A characteristic polynomial for Rydberg atoms with blockade on a wheel with five spokes

The bonds ⟨ij⟩ are 1–2, 1–5, 1–6, 2–3, 2–6, 3–4, 3–6, 4–5, 4–6, 5–6. Each atom is 0 or 1 (excited, at energy δ), and bonded atoms are never both excited. Each allowed flip has amplitude −g. Enclose the lowest eigenvalue E₀ for
  (a) g = 1; δ = −2
  (b) g = 2; δ = 0 on site 6 and −3 elsewhere

Bounds are rounded outwards (lower ones down, upper ones up). Percentages come from the rounded numbers as printed.

(a) No off-diagonal element is positive, so by Perron–Frobenius some ground state is nonnegative and has every symmetry. Up to the site permutations (1 2 3 4 5) and (1 2)(3 5), the amplitudes (with their weights) are ψ₁ on 000000 (1), ψ₂ on 100000 (5), ψ₃ on 000001 (1), ψ₄ on 101000 (5). The weight w counts the configurations that share an amplitude. H is symmetric for the squared norm Σ wψ², and ⟨H⟩ = Σ wψ(Hψ)/Σ wψ². On the amplitudes, H acts as
  (Hψ)₁ = −5ψ₂ − ψ₃
  (Hψ)₂ = −ψ₁ − 2ψ₂ − 2ψ₄
  (Hψ)₃ = −ψ₁ − 2ψ₃
  (Hψ)₄ = −2ψ₂ − 4ψ₄
The sums of the principal minors, size by size, are −2 − 2 − 4 = −8; −5 − 1 + 4 + 4 + 8 = 10; 12 + 20 + 4 − 8 = 28; −44. So q(x) = det(x − H) = x⁴ + 8x³ + 10x² − 28x − 44.

Expand about a whole number just below the spectrum: q(−6 + u) = u⁴ − 16u³ + 82u² − 148u + 52. The roots u are real because H is Hermitian, and positive because the signs alternate. With cₖ the coefficient of uᵏ, Σ 1/u = −c₁/c₀ and Σ 1/u² = (c₁² − 2c₀c₂)/c₀², and each sum exceeds the term of the lowest root. Σ 1/u = 37/13 gives E₀ ≥ −5.6487 (Newton's step), and Σ 1/u² = (148² − 2·52·82)/52² gives E₀ ≥ −6 + 52/√13376 ≥ −5.5504. The quotient of the sums is a weighted mean of the roots, so E₀ ≤ −6 + 148·52/13376 ≤ −5.4246. The trial state ψ = (3, 3, 1, 4) has Hψ = (−16, −17, −5, −22) and ⟨H⟩ = (−48 − 255 − 5 − 440)/(9 + 45 + 1 + 80) = −748/135 ≤ −5.5407.

Hence −5.5504 ≤ E₀ ≤ −5.5407, a gap of 0.63% of the trial energy's depth below the best unsymmetrized configuration (at −4). Numerically (uncertified) E₀ ≈ −5.54293, so the lower bound has 77% of the slack.

(b) Now
  (Hψ)₁ = −10ψ₂ − 2ψ₃
  (Hψ)₂ = −2ψ₁ − 3ψ₂ − 4ψ₄
  (Hψ)₃ = −2ψ₁
  (Hψ)₄ = −4ψ₂ − 6ψ₄
The minors add to −3 − 6 = −9; −20 − 4 + 2 = −22; 12 + 120 + 24 = 156; −8. So q(x) = x⁴ + 9x³ − 22x² − 156x − 8.

Now q(−10 + u) = u⁴ − 31u³ + 308u² − 1016u + 352. Σ 1/u = 127/44 gives E₀ ≥ −9.6536, and Σ 1/u² = (1016² − 2·352·308)/352² gives E₀ ≥ −10 + 352/√815424 ≥ −9.6102. Their quotient gives E₀ ≤ −10 + 1016·352/815424 ≤ −9.5614. The trial state ψ = (9, 8, 2, 9) has Hψ = (−84, −78, −18, −86) and ⟨H⟩ = (−756 − 3120 − 36 − 3870)/(81 + 320 + 4 + 405) = −1297/135 ≤ −9.6074.

Hence −9.6102 ≤ E₀ ≤ −9.6074, a gap of 0.078% of the trial energy's depth below the best unsymmetrized configuration (at −6). Numerically E₀ ≈ −9.60900, so the upper bound has 57% of the slack.